Choosing moments to bound the energy of a C₁₈H₁₄ hydrocarbon with three hexagons in the Hubbard model

The molecule is C₁₈H₁₄, with the SMILES C=CC(=C)c1c2ccccc2cc2ccccc12. Its 18 carbons, numbered in that order, have one π orbital each, and the 20 bonds are 1–2–3–4, 5–6–…–18, 3–5, 5–18, 6–11 and 13–18. The Hamiltonian is H = −t Σ hᵢⱼ + U Σ nᵢ↑nᵢ↓, where hᵢⱼ = Σσ (c†ᵢσ cⱼσ + h.c.) hops along a bond. Here t = 1 and U = 3, so energies are in units of t.

E₀ is the lowest energy of this finite lattice model with 18 π electrons. Which of 11 families of constraints raise a lower bound on it most cheaply?

Bounds are rounded outwards (lower ones down, upper ones up). Unless stated otherwise, gaps and percentages come from the printed numbers.

The Hückel levels are ±2.492, ±2, ±1.875, ±1.414, ±1.293, ±1 (twice), ±0.699 and ±0.335, so 18 free electrons close a shell below a gap of 0.670, at a total of −24.22. With the interaction, the best determinant found, which breaks spin symmetry with |n↑ − n↓| up to 0.81, gives E₀ ≤ −11.651, and a matrix-product state of bond dimension 200 gives E₀ ≤ −13.601. Their difference, 1.950, serves as the correlation energy.

A ground state makes the matrix ⟨A†B⟩ positive semidefinite for A, B in any list of operators, and has ⟨A†(Σnᵢ − 18)⟩ = 0, so the least ⟨H⟩ under these conditions is a lower bound. The first list has 1, cᵢσ, nᵢ, nᵢ↑nᵢ↓, cᵢ↑cᵢ↓, the spins Sᵢ and their adjoints. Averaging over spin rotations, particle–hole conjugation and the symmetry (6↔18, 7↔17, 8↔16, 9↔15, 10↔14, 11↔13) leaves 405 unknown moments, and the bound is −24.217, which up to rounding is no better than dropping the interaction. No state has the optimal moments found. They make atom 2 empty, single and double with probabilities p₀ = 0.000, p₁ = 1.000 and p₂ = 0.000, for which Cauchy–Schwarz limits √(⟨h₁₂⟩² + ⟨h₂₃⟩²) to √(8p₁)(√p₀ + √p₂) = 0.00, yet they have √(1.819² + 0.816²) = 1.99.

At atom 3 the equations of motion are
  [c₃↑, H] = −c₂↑ − c₄↑ − c₅↑ + 3n₃↓c₃↑,
  [n₃↓c₃↑, H] = 3n₃↓c₃↑ − (n₃↓c₂↑ − S⁻₃c₂↓ + c†₂↓c₃↑c₃↓) − (n₃↓c₄↑ − S⁻₃c₄↓ + c†₄↓c₃↑c₃↓) − (n₃↓c₅↑ − S⁻₃c₅↓ + c†₅↓c₃↑c₃↓).
They suggest some of these 11 candidates, each taken together with adjoints, spin-rotated images and i ↔ j:
- Hubbard operators: nᵢ↓cᵢ↑ on the 18 atoms
- spin-flip hops: c†ᵢ↑cⱼ↓ on the 20 bonds
- triplet pairs: cᵢ↑cⱼ↑ on the 20 bonds
- spin-dressed electrons: Sᶻᵢcⱼ↑ + S⁻ᵢcⱼ↓ on the 20 bonds
- charge-dressed electrons: nᵢcⱼ↑ on the 20 bonds
- pair-dressed holes: c†ⱼ↓cᵢ↑cᵢ↓ on the 20 bonds
- electron triples: cᵢ↑cᵢ↓cⱼ↑ on the 20 bonds
- exchange operators: Sᵢ·Sⱼ on the 20 bonds
- distant spin dressings: Sᶻᵢcₖ↑ + S⁻ᵢcₖ↓ on the 28 pairs i, k two bonds apart
- distant hops: c†ᵢσ cₖσ′ on the 28 pairs i, k two bonds apart
- three-site density matrices: ρ ⪰ 0 on the 28 connected triples

Each round tries every candidate left. The table gives the share of the remaining gap that it closes, and in brackets the moments that it adds. Of those that close at least 2% and a third of the round's largest share, the best per added moment is kept. A row ends when its family is kept, and too large means over 3500 moments. Nothing tried in round 6 reaches 2%, so we stop there. Figures for sets whose bounds aren't printed use unrounded values.

candidate | round 1 | round 2 | round 3 | round 4 | round 5 | round 6
Hubbard operators | 88% (123)
spin-flip hops | 3% (204) | 0% (204) | 6% (204) | 0% (170) | 3% (170)
triplet pairs | 0% (102) | 0% (102) | 0% (102) | 0% (85) | 0% (85) | 0% (85)
spin-dressed electrons | 0% (361) | 53% (517)
charge-dressed electrons | 58% (361) | 20% (517) | 5% (845) | 9% (764) | too large | too large
pair-dressed holes | 47% (334) | 7% (502) | 3% (862) | 12% (764) | too large | too large
electron triples | 0% (225) | 0% (213) | 0% (213) | 0.1% (164) | 0% (164) | <0.1% (164)
exchange operators | 0% (270) | 0% (270) | 0% (270) | 0% (221) | 0% (221) | 0% (221)
distant spin dressings | 0% (594) | 25% (826) | 35% (1338) | 23% (1306)
distant hops | 0% (1208) | 0% (1176) | 7% (1117) | 0% (1100) | too large | too large
three-site density matrices | 69% (598) | 14% (554) | 17% (473)

round | added | moments | largest block | seconds for the kept set | E₀ ≥ | gap/correlation energy
1 | Hubbard operators | 528 | 24 | 0.3 | −14.901 | 67%
2 | spin-dressed electrons | 1045 | 48 | 1.4 | −14.218 | 32%
3 | three-site density matrices | 1518 | 48 | 4.3 | −14.111 | 26%
4 | distant spin dressings | 2824 | 80 | 17 | −13.993 | 20%
5 | spin-flip hops | 2994 | 80 | 17 | −13.983 | 20%

The spin-dressed electrons work together with the Hubbard operators: they raise the bound by under 0.001 in round 1, but by 0.683 in round 2. Once the Hubbard operators are in, the gain from three-site density matrices falls from 7.293 to 0.188. Leaving one family out of the final set multiplies its gap by 3.5 (Hubbard operators), 1.98 (spin-dressed electrons), 1.03 (three-site density matrices), 1.34 (distant spin dressings) and 1.03 (spin-flip hops).

Here are some uncertified moments of the optima found, beside the symmetry-averaged trial state's. Spin correlations are left out where the energy needn't fix them yet.

moment | round 1 | round 2 | round 5 | trial state
⟨n₁↑n₁↓⟩ | 0.084 | 0.095 | 0.101 | 0.102
⟨n₂↑n₂↓⟩ | 0.118 | 0.124 | 0.127 | 0.127
⟨n₃↑n₃↓⟩ | 0.135 | 0.143 | 0.148 | 0.149
⟨n₄↑n₄↓⟩ | 0.068 | 0.085 | 0.092 | 0.101
⟨n₅↑n₅↓⟩ | 0.119 | 0.138 | 0.147 | 0.158
⟨n₆↑n₆↓⟩ | 0.133 | 0.148 | 0.155 | 0.167
⟨n₇↑n₇↓⟩ | 0.113 | 0.127 | 0.133 | 0.141
⟨h₁₂⟩ | 1.413 | 1.447 | 1.474 | 1.489
⟨h₂₃⟩ | 0.872 | 0.792 | 0.749 | 0.720
⟨h₃₄⟩ | 1.226 | 1.273 | 1.291 | 1.368
⟨h₃₅⟩ | 0.848 | 0.818 | 0.814 | 0.720
⟨h₅₆⟩ | 0.935 | 0.957 | 0.980 | 0.999
⟨h₆₇⟩ | 1.031 | 1.012 | 1.009 | 0.961
⟨h₆,₁₁⟩ | 0.913 | 0.915 | 0.912 | 0.952
⟨S₁·S₂⟩ | – | −0.507 | −0.505 | −0.512
⟨S₂·S₃⟩ | – | −0.201 | −0.127 | −0.117
⟨S₃·S₄⟩ | – | −0.414 | −0.397 | −0.430
⟨S₃·S₅⟩ | – | −0.206 | −0.140 | −0.104
⟨S₅·S₆⟩ | – | −0.246 | −0.199 | −0.193
⟨S₆·S₇⟩ | – | −0.263 | −0.216 | −0.182

With the multipliers checked in interval arithmetic, the families kept give −13.983 ≤ E₀ ≤ −13.601. For other values of U, here is the bracket with the first list and Hubbard operators, and the share of it that one more family closes.

U | 1 | 2 | 4 | 8 | 16
E₀ ≤ | −20.010 | −16.480 | −11.303 | −6.381 | −3.312
E₀ ≥ | −20.274 | −17.255 | −13.033 | −8.431 | −4.740
spin-flip hops | 0% | 0% | 0% | 0% | 0%
triplet pairs | 0% | 0% | 0% | 0% | 0%
spin-dressed electrons | 46% | 52% | 51% | 51% | 55%
charge-dressed electrons | 19% | 20% | 19% | 19% | 16%
pair-dressed holes | 9% | 8% | 6% | 4% | 2%
electron triples | 0% | 0% | 0% | 0% | 0%
exchange operators | 0% | 0% | 0% | 0% | 0%
distant spin dressings | 30% | 28% | 23% | 17% | 10%
distant hops | 0% | 0% | 0% | 0% | 0%
three-site density matrices | 8% | 12% | 17% | 26% | 34%